The transverse-field Ising model on a 13-site fragment of the square lattice, at Γ = 3

With Pauli matrices on 13 sites, H = C − Γ Σ Xᵢ and C = Σ J ZᵢZⱼ over 16 bonds:
J = 2 on 1–3, 2–3, 3–4, 6–7, 7–8
J = 1 on 2–6, 4–8
J = −1 on 3–7, 5–6, 5–10, 6–11, 8–9, 8–12, 9–13, 10–11, 12–13
Bound the lowest energy E₀.

Bounds are rounded outwards (lower ones down, upper ones up), and the values g(b) are rounded down before they are summed. Errors come from the printed bounds.

C is least, −19, in 2 configurations, such as {1,2,4,7} down, which frustrates 3–7. So −19 − 13×3 = −58 ≤ E₀ ≤ −39, the energy with every X = 1. Give each site half of its bonds' energy, of size at most ½Σ|J|. Xᵢ anticommutes with that, so E₀ ≥ −7×√(3² + 1²) − 2×√(3² + 1.5²) − 3×√(3² + 2.5²) − √(3² + 3.5²) ≥ −45.170.

No off-diagonal element is positive, so E₀ ≥ min Hψ/ψ over configurations, for any ψ > 0 (Barta). Take ψ = r^(C/2) with r = 0.858. If flipping site i raises C by 2bᵢ, then Hψ/ψ = Σ g(bᵢ) with g(b) = −b/2 − 3×0.858ᵇ, which is at least −4.527 at b = 7, −3.895 at 5, −3.395 at 3, −3.209 at 2, −3.074 at 1, −3 at 0, −2.997 at −1, −3.076 at −2, −3.25 at −3, −3.952 at −5, −5.265 at −7. The worst configuration at 9 of the 20 values of C:
C | configurations | down spins of the worst | Hψ/ψ
−19 | 2 | {1,2,4,7} | 3g(5) + 3g(3) + 7g(2) ≥ −44.333
−17 | 2 | {3,7} | g(7) + g(5) + 2g(3) + 7g(2) + 2g(1) ≥ −43.823
−15 | 34 | {1,2,4,7,10} | 3g(5) + 3g(3) + 4g(2) + 2g(0) + g(−2) ≥ −43.782
−9 | 312 | {1,2,3,4,7} | 3g(5) + 6g(2) + 2g(−1) + g(−2) + g(−5) ≥ −43.961
−7 | 568 | {3,6,7,10} | g(7) + 2g(3) + 4g(2) + 2g(1) + 3g(−2) + g(−3) ≥ −42.779
−3 | 836 | {7} | 3g(3) + 6g(2) + g(−2) + 2g(−3) + g(−7) ≥ −44.28
1 | 1132 | {7,10} | 3g(3) + 3g(2) + 2g(0) + 2g(−2) + 2g(−3) + g(−7) ≥ −43.729
7 | 568 | {6,7,10} | g(3) + 3g(2) + 2g(−1) + 4g(−2) + 2g(−3) + g(−7) ≥ −43.085
19 | 2 | {5,9,11,12} | 7g(−2) + 3g(−3) + 3g(−5) ≥ −43.138
The other 11 values of C give at least −43.564, so Barta's bound is E₀ ≥ −44.333.

The eigenvector certifies −41.61257 ≤ E₀ ≤ −41.61256. It has mean X ≈ 0.93, and weight ≈ 0.0063 on the 2 minima of C. Optimized Barta and Rayleigh bounds, with sizes counted after symmetry, and errors from that upper end relative to the 2.61256 that it gains below −39:
  log ψ ∝ C (1 parameter): −44.299 (103%) and −41.555 (2.2%)
  a weight per bond (7 parameters): −43.876 (87%) and −41.558 (2.1%)
  + ZᵢZⱼ at distance 2 (17 parameters, 0.6 s): −42.102 (19%) and −41.6094 (0.12%)
  + all ZᵢZⱼ (32 parameters, 0.3 s): −41.885 (10%) and −41.6116 (0.037%)
  + any function of each bᵢ (39 parameters, 2 s): −41.689 (2.9%) and −41.6124 (<0.01%)
Minimizing ⟨H⟩ subject only to ⟨O†O⟩ ≥ 0 needs no enumeration. It gives −41.755 (5.5%; 103 moments) with O spanned by 1 and single Paulis, −41.755 (5.5%; 185 moments) with bond ZZ too and −41.6172 (0.18%; 932 moments, 1 s) with all bond strings.

The two simple lower bounds at other fields, each retuned, with wC shared out among the sites and the rest bounded by C's minimum:
Γ | w | anticommutation ≥ | r | Barta ≥ | E₀ ≤
0.25 | 0.35 | −20.51 | 0.571 | −19.76 | −19.15
1 | 1 | −25.23 | 0.7213 | −24.36 | −21.59
10 | 1 | −132.10 | 0.9515 | −131.63 | −130.77